⁹⁴Zr in the d5/2–s1/2–d3/2–g7/2 shell model with a surface delta force

⁹⁴Zr is modelled as four neutrons outside an inert ⁹⁰Zr core, in the finite basis of the orbits 1d5/2, 2s1/2, 1d3/2 and 0g7/2 at ε = 0, 1.2, 2 and 2.2 MeV. They interact only through the surface delta force −4πA δ(Ω₁₂), with all radial integrals set to 1 and A = 0.2 MeV. Bound the ground-state energy E, the lowest of 565 levels.

Bounds are rounded outwards (lower ones down, upper ones up). Gaps come from the printed numbers, and each set of other percentages is rounded to sum to 100%, counting any unlisted rest.

Some diagonal elements of the interaction V, in MeV:
d5/2–d5/2, J = 0, 2, 4: −0.60, −0.14, −0.06
d5/2–s1/2, J = 2, 3: −0.24, 0
d5/2–d3/2, J = 1…4: 0, −0.07, 0, −0.23
s1/2–s1/2, J = 0: −0.20
s1/2–d3/2, J = 1, 2: 0, −0.16
d3/2–d3/2, J = 0, 2: −0.40, −0.08
Between J = 0 pairs in d5/2, s1/2, d3/2, g7/2, V ≈ [−0.60, −0.35, −0.49, −0.69; −0.35, −0.20, −0.28, −0.40; −0.49, −0.28, −0.40, −0.57; −0.69, −0.40, −0.57, −0.80].

Average over all determinants of (d5/2)⁴. Pair counts times means of the unrounded V are 6·(−0.120) for d5/2–d5/2. With Σε = 0, this centroid, which E can't exceed, is about −0.72.

H is the sum over 6 pairs of V + (ε₁ + ε₂)/3, whose lowest eigenvalues are at least −1.297 (J = 0), −0.592 (J = 2), −0.170 (J = 4) and 0.152 (J = 2). So E ≥ 6·(−1.297) ≥ −7.79. By Yang's bound one pair state holds at most 4·18/(2·20) = 9/5 pairs, so filling the multiplets gives E ≥ (9/5)·(−1.297) + (21/5)·(−0.592) ≥ −4.83.

Minimizing ⟨H⟩ over two-body density matrices that obey necessary conditions gives a lower bound. Coupled to good angular momentum, the matrix has 94 entries. D, Q and G require ⟨O†O⟩ ≥ 0 for O = aa, a†a† and a†a, and T1 and T2 require ⟨O†O + OO†⟩ ≥ 0 for a†a†a† and a†a†a, in blocks labelled by the rank of O. Where a row's optimum clearly violates a block not yet imposed, one is named.
conditions | blocks, largest size | E ≥ | gap | violated eigenvalue | time
D | 7, 8 | −7.777 | 679% | G(1): −0.84 | 30 ms
DQ | 14, 8 | −7.777 | 679% | G(1): −0.84 | 40 ms
DG | 15, 13 | −1.661 | 3.9% | T2(7/2): −0.0049 | 80 ms
DQG | 22, 13 | −1.661 | 3.9% | T2(7/2): −0.0049 | 90 ms
+T1 | 31, 28 | −1.661 | 3.9% | T2(7/2): −0.0049 | 0.2 s
+T2 | 41, 89 | −1.637 | 1.2% | – | 2 s
From above, Hartree–Fock (90 ms) gives −0.909, seniority 0 (9 states, 7 ms) gives −1.595 and diagonalization (565 states, 20 ms) gives −1.626. So −1.637 ≤ E ≤ −1.626 MeV, with the lower bound from the +T2 row, whose own certificate isn't printed. Gaps to that upper bound are shares of 0.906 MeV, the trial state's gain below the centroid.

In the trial state, the DQG certificate's squares make up its gap of 0.035 MeV (G 50%, D 50%). Of its 8 G blocks, these matter most. Listed, from unrounded values, are the lowest eigenvalue at the DQ optimum, the MeV lost if the block is dropped, its squares' value in the trial state, and the main transitions in its leading square.
block | eigenvalue | loss | value | transitions
(1) | −0.84 | 0.26 | 0.003 | 46% g7/2→g7/2, 37% g7/2→d5/2, 7% d3/2→d3/2
(3) | −0.84 | 0.24 | 0.01 | 26% g7/2→s1/2, 16% g7/2→g7/2, 15% d3/2→d3/2
(2) | −0.50 | 0.029 | 0.003 | 35% g7/2→d5/2, 22% d3/2→d5/2, 16% s1/2→d5/2
(4) | −0.38 | 0.017 | 0.002 | 50% g7/2→d5/2, 40% d3/2→d5/2, 5% g7/2→s1/2
(5) | −0.84 | 0.0051 | 0.003 | 38% g7/2→d3/2, 32% d3/2→g7/2, 27% g7/2→g7/2

The orbits' occupations (uncertified), and the number of pairs in the fullest J = 0 state, with I the total spin:
optimum | d5/2 | s1/2 | d3/2 | g7/2 | pairs | ⟨I²⟩
DQ | 2.53 | 0.32 | 0.41 | 0.74 | 6.00 | −71.1
DQG | 3.72 | 0.08 | 0.07 | 0.12 | 1.39 | 0.02
+T1 | 3.72 | 0.08 | 0.07 | 0.12 | 1.39 | 0.02
+T2 | 3.73 | 0.08 | 0.07 | 0.12 | 1.39 | 0.04
Hartree–Fock | 3.98 | 0.02 | 0.002 | <0.001 | 0.66 | 5.1
seniority 0 | 3.73 | 0.08 | 0.07 | 0.12 | 1.42 | 0
diagonalization | 3.73 | 0.08 | 0.07 | 0.12 | 1.40 | 0

Neighbouring nuclei, with the same H, have these two lower bounds and upper bound:
nucleus | DQG | +T2 | E ≤
⁹²Zr | −0.86 | −0.86 | −0.85
⁹³Zr | −1.27 | −1.19 | −0.82
⁹⁴Zr | −1.67 | −1.64 | −1.62
⁹⁵Zr | −2.05 | −1.96 | −1.56
⁹⁶Zr | −2.40 | −2.32 | −2.29
Removing a neutron from ⁹⁴Zr changes E by 0.43 to 0.82 MeV. E(⁹³Zr) + E(⁹⁵Zr) − 2E(⁹⁴Zr) is between 0.09 and 0.90, so ⁹⁴Zr lies below its neighbours' mean.